A donor in a flat parabolic dot

The confinement has ω_x = 0.5 and ω_y = 2. In effective atomic units and without spin, H = ½p² + 0.125x² + 2y² − 1/r. Enclose E, the lowest level with even parity under x → −x and even parity under y → −y, in the 2D continuum.

Bounds, including intermediate ones, are rounded outwards (lower ones down, upper ones up), and each ε up to which W ≥ 0 is proved is rounded down. Gaps and percentages come from the printed numbers.

Expanded, H = H₀ − 1/r with H₀ = ½p² + 0.125x² + 2y². Its normal modes have Ω = 0.5 along x; Ω = 2 along y. So its spectrum in the sector starts at E₀ = 1.25.

Dropping the harmonic terms leaves the Coulomb level n = 1/2, so E ≥ −2. Giving 0.46p² to the attraction puts its level n = 1/2 at −2/0.92. Then H₀ − 0.46p² starts at 1.25·√0.08 ≥ 0.353. Together, E ≥ −1.821. From above, the trial function e^(−λr) with n, abs(m) = 1/2, 0 has ⟨H⟩ = 0.5λ² − 2λ + (51/32)/λ², and λ = 2.3 gives E ≤ −1.653.

To prove E ≥ ε, show that H − ε has no negative eigenvalue. For a share t of the kinetic energy, write H − ε = [t(p² + λ²)/2 − 1/r] + W. The bracket is diagonal in the Sturmians, which are Coulomb functions with the common exponent λ and ⟨1/r⟩ = 1. Its entries are tλn − 1, with n = radial nodes + |m| + ½, so only the first few are negative. If W ≥ 0, then W ≥ WP(PWP)⁻¹PW for any projector P (Aronszajn), and with P on a few Sturmians that leaves a finite matrix. For one function φ, with w = ⟨s, Wφ⟩ on each Sturmian s, the determinant changes sign, so that one negative eigenvalue is lifted, if ⟨φ, Wφ⟩ + Σw²/(tλn − 1) < 0. Sturmians left out of a table have w = 0.

Take t = 0.746, λ = 2.5 and ε = −1.707. Then H₀ − 0.373p² starts at 1.25·√0.254 ≥ 0.62998. That is at least ε + tλ²/2 = 0.62425, so W ≥ 0. For the single Sturmian φ with n, abs(m) = 1/2, 0,
  Wφ = [0.3175/r − 1.418 + 0.125x² + 2y²]φ.
The table has each operator's element between s and φ at λ = 1. By scaling, w is their sum with the weights −1.418/2.5 = −0.5672, 0.125/2.5³ = 0.008 and 2/2.5³ = 0.128, plus 0.3175 for s = φ.
s (n, abs(m)) | overlap | x² | y² | w | tλn − 1 | w²/(tλn − 1)
1/2, 0 | 1/2 | 3/8 | 3/8 | 0.08490 | −0.0675 | −0.1068
3/2, 0 | −1/2 | −9/8 | −9/8 | 0.1306 | 1.7975 | 0.009489
5/2, 0 | 0 | 9/8 | 9/8 | 0.1530 | 3.6625 | 0.006392
5/2, 2 | 0 | 5√3/8 | −5√3/8 | −0.1299 | 3.6625 | 0.004607
7/2, 0 | 0 | −3/8 | −3/8 | −0.05100 | 5.5275 | 4.7e-4
7/2, 2 | 0 | −√15/8 | √15/8 | 0.05809 | 5.5275 | 6.1e-4
The last column and ⟨φ, Wφ⟩ = 0.08490 add up to −3.3e-4 < 0. That lifts the bracket's only negative entry, so E ≥ −1.707.

Now P takes all Sturmians with n ≤ N. The upper bound is Rayleigh–Ritz's in the same shells, with its own λ, and both are checked in interval arithmetic.
N | functions | λ | t | lower | upper | gap/binding | seconds, given λ
1/2 | 1 | 2.6 | 0.705 | −1.7047 | −1.653 | 0.018 | 0.01
3/2 | 2 | 3.5 | 0.431 | −1.7026 | −1.676 | 0.0090 | 0.01
5/2 | 4 | 2.7 | 0.664 | −1.69806 | −1.6956 | 8.3e-4 | 0.01
9/2 | 9 | 3 | 0.5612 | −1.697502 | −1.697358 | 4.9e-5 | 0.02
13/2 | 16 | 4 | 0.3391 | −1.6974623 | −1.6974498 | 4.2e-6 | 0.03
19/2 | 30 | 4 | 0.3391 | −1.69745434 | −1.69745419 | 5.1e-8 | 0.02
The binding energy obeys 2.94745419 ≤ E₀ − E ≤ 2.94745434, and relative gaps use its lower end. The earlier lower bounds fall short of the best upper one by 10% (free atom), 4.2% (shared kinetic energy) and 0.32% (one-function projection). For a host like ZnSe (mass 0.16, permittivity 9) the energy unit is 53.8 meV, so this level lies about 159 meV below E₀.

Perturbation theory from −2 adds 51/128 at first order, and −0.1753 (|m| = 0) and −0.07296 (|m| = 2) at second order. Its total, −1.850, is below the best lower bound by 5.2% of the binding energy.

At N = 9/2 and λ = 3, a small t leaves more Sturmians with tλn < 1, and a large t makes W ≥ 0 fail sooner:
t | 1/(tλ) | W ≥ 0 is proved up to ε = | lower
0.06 | 5.56 | 0.941 | none found
0.1 | 3.33 | 0.735 | −1.7002
0.3 | 1.11 | −0.305 | −1.69782
0.5612 | 0.594 | −1.6974 | −1.697502
0.78 | 0.427 | −2.924 | −2.93

The best Ritz function's moments (uncertified), with the first trial's in brackets, are ⟨1/r⟩ ≈ 4.41 (4.60), ⟨x²⟩ ≈ 0.153 (0.142) and ⟨y²⟩ ≈ 0.117 (0.142). The weights of abs(m) = 0, 2 and 4 are 0.99681, 0.00315 and 3.9e-5.

Other levels, bounded the same way:
sector | level | lower | upper | level − E ≥ | ≤
odd in x, even in y | 1 | 0.9358 | 0.9359 | 2.6332 | 2.6334
even in x, odd in y | 1 | 2.1277 | 2.1279 | 3.8251 | 3.8254
odd in x, odd in y | 1 | 3.0902 | 3.0903 | 4.7876 | 4.7878

The sector's lowest level of H + gy² is concave in g, and its slope is the mean ⟨y²⟩. So the chords between lower bounds at ±g and E ≤ −1.69745419 enclose that mean.
g | lower at g | lower at −g | mean ≥ | ≤
0.04 | −1.69277685 | −1.70215434 | 0.11693 | 0.11751
0.004 | −1.69698557 | −1.69792334 | 0.11715 | 0.11729
0.0004 | −1.69740740 | −1.69750125 | 0.11697 | 0.11765